Weighted Anderson clusters for the spin-(2, 1, 1) Heisenberg bond-alternating diamond chain

Each cell n ∈ ℤ has spins aₙ, bₙ and cₙ of lengths 2, 1 and 1 (ħ = 1), and

H = Σₙ [aₙ·bₙ + aₙ·cₙ + 0.75 (bₙ·aₙ₊₁ + cₙ·aₙ₊₁) + 0.5 bₙ·cₙ].

Bound the ground-state energy per cell, e, by sharing each coupling among its copies in a finite cluster, equally and then optimally.

Gaps come from the printed, rounded bounds.

If the translates of K add up to H, then e is at least K's lowest level. All bounds are verified and rounded outwards. On the consecutive sites a₁, b₁, c₁, a₂, b₂ (written a₁…b₂), equal shares give

K = (1/2) (a₁·b₁ + a₂·b₂ + b₁·c₁) + a₁·c₁ + (3/4) (b₁·a₂ + c₁·a₂).

The lowest sectors of K begin at −6.720 for total spin 0 (7 multiplets), −8.378 for 1 (19), −7.675 for 2 (24) and −6.463 for 3 (23). So e ≥ −8.378.

The lowest multiplet has ⟨a₁·b₁⟩ = −2.36 and ⟨a₂·b₂⟩ = −2.78. To first order, moving part of a positive coupling to a copy with a higher mean raises the level. Optimizing and rounding gives

K = a₁·b₁ + a₁·c₁ + 0.75 b₁·a₂ + 0.75 c₁·a₂ + 0.5 b₁·c₁.

The lowest sectors of K begin at −6.538 for total spin 0, −8.2731 for 1, −8.2731 for 2 and −8.2731 for 3. So e ≥ −8.274. These shares leave b₂ out altogether.

Matrix-product states of bond dimension χ give e ≤ −7.355 (χ = 2), −7.739 (χ = 4), −7.838 (χ = 8), −7.853 (χ = 16), −7.859 (χ = 32) and −7.860 (χ = 48). For 7 of the 10 clusters tried, picked by their results, the table has the lower bound with equal shares, that level's total spin, and the bound with optimized shares. A gap is the distance to −7.860 as a fraction of |e| ≈ 7.860.

cluster | spins | states | equal shares | total spin | gap | optimized | gap | time
a₁…a₂ | 4 | 225 | −8.274 | 2 | 5.3% | −8.274 | 5.3% | 0.01 s
b₁…c₂ | 5 | 405 | −8.274 | 2 | 5.3% | −8.274 | 5.3% | 0.01 s
a₁…b₂ | 5 | 675 | −8.378 | 1 | 6.6% | −8.274 | 5.3% | 0.03 s
c₁…a₃ | 5 | 675 | −8.352 | 1 | 6.3% | −8.274 | 5.3% | 0.03 s
a₁…c₂ | 6 | 2025 | −8.274 | 0 | 5.3% | −8.274 | 5.3% | 0.02 s
a₁…a₃ | 7 | 10125 | −8.103 | 2 | 3.1% | −8.034 | 2.2% | 0.2 s
b₁…c₃ | 8 | 18225 | −8.103 | 2 | 3.1% | −8.034 | 2.2% | 0.4 s

So −8.034 ≤ e ≤ −7.860. The lower bound comes from the row a₁…a₃, whose shares are listed below.

On a₁…a₃, the rounded shares below, listed from left to right, prove e ≥ −8.034. At the optimum, some state of the lowest level gives all copies of a term one mean. The means are uncertified.

term | copies' means at equal shares | new shares | common mean at the optimum | trial state
aₙ·bₙ | −2.66, −2.44 | 0.33, 0.67 | −2.531 | −2.491
aₙ·cₙ | −2.66, −2.44 | 0.33, 0.67 | −2.531 | −2.491
bₙ·aₙ₊₁ | −2.19, −2.48 | 0.5, 0.25 | −2.315 | −2.252
cₙ·aₙ₊₁ | −2.19, −2.48 | 0.5, 0.25 | −2.315 | −2.253
bₙ·cₙ | 1.00, 1.00 | 0.25, 0.25 | 1.000 | 1.000

With coupling J on bₙ·cₙ, the cluster a₁…b₂ has these rounded best shares. The upper bounds use χ ≤ 16.

J | equal-share bound | shares of aₙ·bₙ | e ≥ | e ≤
0.25 | −8.623 | 1, 0 | −8.524 | −8.103
0.75 | −8.135 | 1, 0 | −8.024 | −7.603
1 | −7.895 | 1, 0 | −7.774 | −7.353
1.5 | −7.432 | 1, 0 | −7.274 | −6.853